Boundary terms in a cluster bound for the attractive Hubbard model on a chain with four-rings, hexagons and five sites per cell at n = 1

Spin-½ electrons move on an infinite one-dimensional lattice with sites A, B, C, D and E in each cell. Each cell's bonds, with the far end's cell offset in brackets, are of four types:
  α: A–B
  β: A–C, B–D
  γ: C–E, E–D(1)
  δ: A–A(1), B–B(1)
Coordination numbers are 4 for A and B, and 2 for C, D and E.

  H = −Σ_bonds t T_ij + Σ_sites (U/2) q_i²,

with T_ij = Σ_σ (c†_iσ c_jσ + h.c.) and q_i = n_i − 1. Here t = 1 and U = −6. There is n = 1 electron per site, and e is the ground-state energy per site.

Take the clusters I = A0 B0 C0 E0 and II = A0 C0 E0 A1, with sites numbered 1 to 4 in that order. Sites are named by position, so B1 is site B of cell 1. Which equalities between the means of equivalent operators raise their lower bound on e most, starting from equal weights?

Bounds are rounded outwards (lower ones down, upper ones up). Gaps and percentages come from the printed numbers.

Averaging a ground state over the lattice's symmetries keeps its energy and gives equivalent terms equal means. The equivalent sites are A ~ B and C ~ D. So if a cluster operator h has the same total coefficient, for each type of term, as one cell of H, then 5e = ⟨h⟩, which is at least the lowest level λ of h over all sectors of particle number and Sᶻ. Particle–hole symmetry makes a chemical potential unnecessary. A cluster's means refer to the lowest state of h, or to a mixture if there are several. Cluster I has the bonds α 12, β 13, γ 34. Cluster II has the bonds β 12, γ 23, δ 14. Equal weights on all their symmetric copies give
  h on I = −(T_12 + T_13 + T_34) − 1.5(q_1² + q_2² + q_4²) − 3 q_3²,
  h on II = −(T_12 + T_23) − 2 T_14 − 1.5(q_1² + q_3² + q_4²) − 3 q_2²,
and, adding the two λ, e ≥ −4.1553. The largest sector has 36 states. Some of the means that should agree are (uncertified)
  q_1² in I 0.765, q_2² in I 0.801, q_1² in II 0.663, q_4² in II 0.673;
  T_13 in I 0.616, T_12 in II 0.434;
  T_34 in I 1.282, T_23 in II 1.324.

Upper bounds come from trial states. Uncorrelated sites, filled at random so as to minimize just the on-site terms, have energy −3. A BCS state (on-site pair amplitudes up to 0.45) gives e ≤ −3.4367. Matrix-product states of bond dimension 16, 40 and 100 give e ≤ −3.4883, −3.5200 and −3.5263. A gap is the distance from a lower bound to −3.5263, relative to the energy −3 + 3.5263 = 0.5263 gained over the uncorrelated sites.

If operators F and G are equivalent in the lattice, a multiple of F − G may be added to h, and the best one forces ⟨F⟩ = ⟨G⟩. We write P_ij = c†_i↑ c†_i↓ c_j↓ c_j↑ + h.c. and Y_ij = Σ_σ (c†_iσ c_jσ + h.c.)(n_i,−σ − n_j,−σ)². For the five types of operator whose means disagree most, among simple ones on up to three orbitals, imposing just the most violated relation gives
  Y_13 in I − Y_12 in II, with mean 0.188: e ≥ −4.1517;
  T_13 in I − T_12 in II, with mean 0.182: e ≥ −4.1528;
  q_4² T_13 in I − q_3² T_12 in II, with mean 0.164: e ≥ −4.1529;
  q_2² in I − q_1² in II, with mean 0.138: e ≥ −4.1405;
  q_3 q_4 in II − q_2 q_4 in I, with mean 0.135: e ≥ −4.1536.
Each step below makes such trials and keeps the best, reoptimizing all coefficients. An arrow is a translation, and ~ another symmetry.
step | F | G | their sites | ⟨F⟩, ⟨G⟩ before | both after | lower bound | its rise as a share of the starting gap
1 | q_2² in I | q_1² in II | B0 ~ A0 | 0.801, 0.663 | 0.711 | −4.1405 | 2.4%
2 | T_13 in I | T_12 in II | A0 C0 → A0 C0 | 0.599, 0.408 | 0.484 | −4.1374 | 0.5%
3 | q_4² in II | q_1² in I | A1 → A0 | 0.719, 0.700 | 0.709 | −4.1362 | 0.2%
4 | T_34 in II | T_24 in I | E0 A1 ~ B0 E0 | −0.385, −0.425 | −0.402 | −4.1360 | 0.03%
5 | P_13 in I | P_12 in II | A0 C0 → A0 C0 | 0.098, 0.086 | 0.090 | −4.1360 | 0%

At step 3 the largest mismatch, 0.028 between T_34 in II and T_24 in I, would have gained almost nothing, against 0.0012 for the one kept. Steps 4 and 5 bring in operators that h did not contain. Rounded to three decimals, the final certificate adds to h
  1.638(q_2² in I − q_1² in II) + 0.107(T_13 in I − T_12 in II) + 0.664(q_4² in II − q_1² in I) + 0.048(T_34 in II − T_24 in I) + 0.031(P_13 in I − P_12 in II).
With 0, 1, 2, … electrons the lowest levels are about −6.53, −7.08, −8.01, −8.08, −8.706, −8.08, −8.01, −7.08, −6.53 on I; −8.47, −8.90, −11.20, −10.48, −11.974, −10.48, −11.20, −8.90, −8.47 on II. The proved minima give e ≥ [−8.7058 − 11.9740]/5 ≥ −4.1360.

Optimizing the weights of H's terms imposes 7 relations and gives −4.1359. Whole families, with S_i the spin at i, X_ij = Σ_σ (c†_iσ c_jσ + h.c.)(n_i,−σ − ½), S_ij = ½ c†_i σ c_j + h.c. (σ being the Pauli matrices) and R_kij = c†_k↑ c†_k↓ (c_i↓ c_j↑ + c_j↓ c_i↑) + h.c., add next to nothing to that. The trials were of T_ij, q_i q_j, S_i·S_j, P_ij, X_ij, Y_ij, q_i² q_j², q_k T_ij, S_k·S_ij, R_kij, q_k² T_ij and q_k² S_i·S_j, alone and in combination.

The gap 0.6096 of the best bound splits among the terms of H by the difference of their uncertified means:
term | coefficient per site | mean in the bound | in the best trial state | part of the gap
q_i² on A and B | −1.2 | 0.7075 | 0.8234 | −0.139
q_i² on C and D | −1.2 | 0.8399 | 0.8749 | −0.042
q_i² on E | −0.6 | 0.8586 | 0.8728 | −0.009
T_ij on α bonds | −0.2 | 1.7448 | 0.5670 | 0.236
T_ij on β bonds | −0.4 | 0.4718 | 0.7601 | −0.115
T_ij on γ bonds | −0.4 | 1.3205 | 0.8201 | 0.200
T_ij on δ bonds | −0.4 | 1.7448 | 0.5479 | 0.479

Result: −4.1359 ≤ e ≤ −3.5263, a gap of 116%. The lower bound comes from optimizing the weights of H's terms, by a separate certificate that is not shown. The best mean-field energy found, −3.4367, is too high by 0.0896 to 0.6992.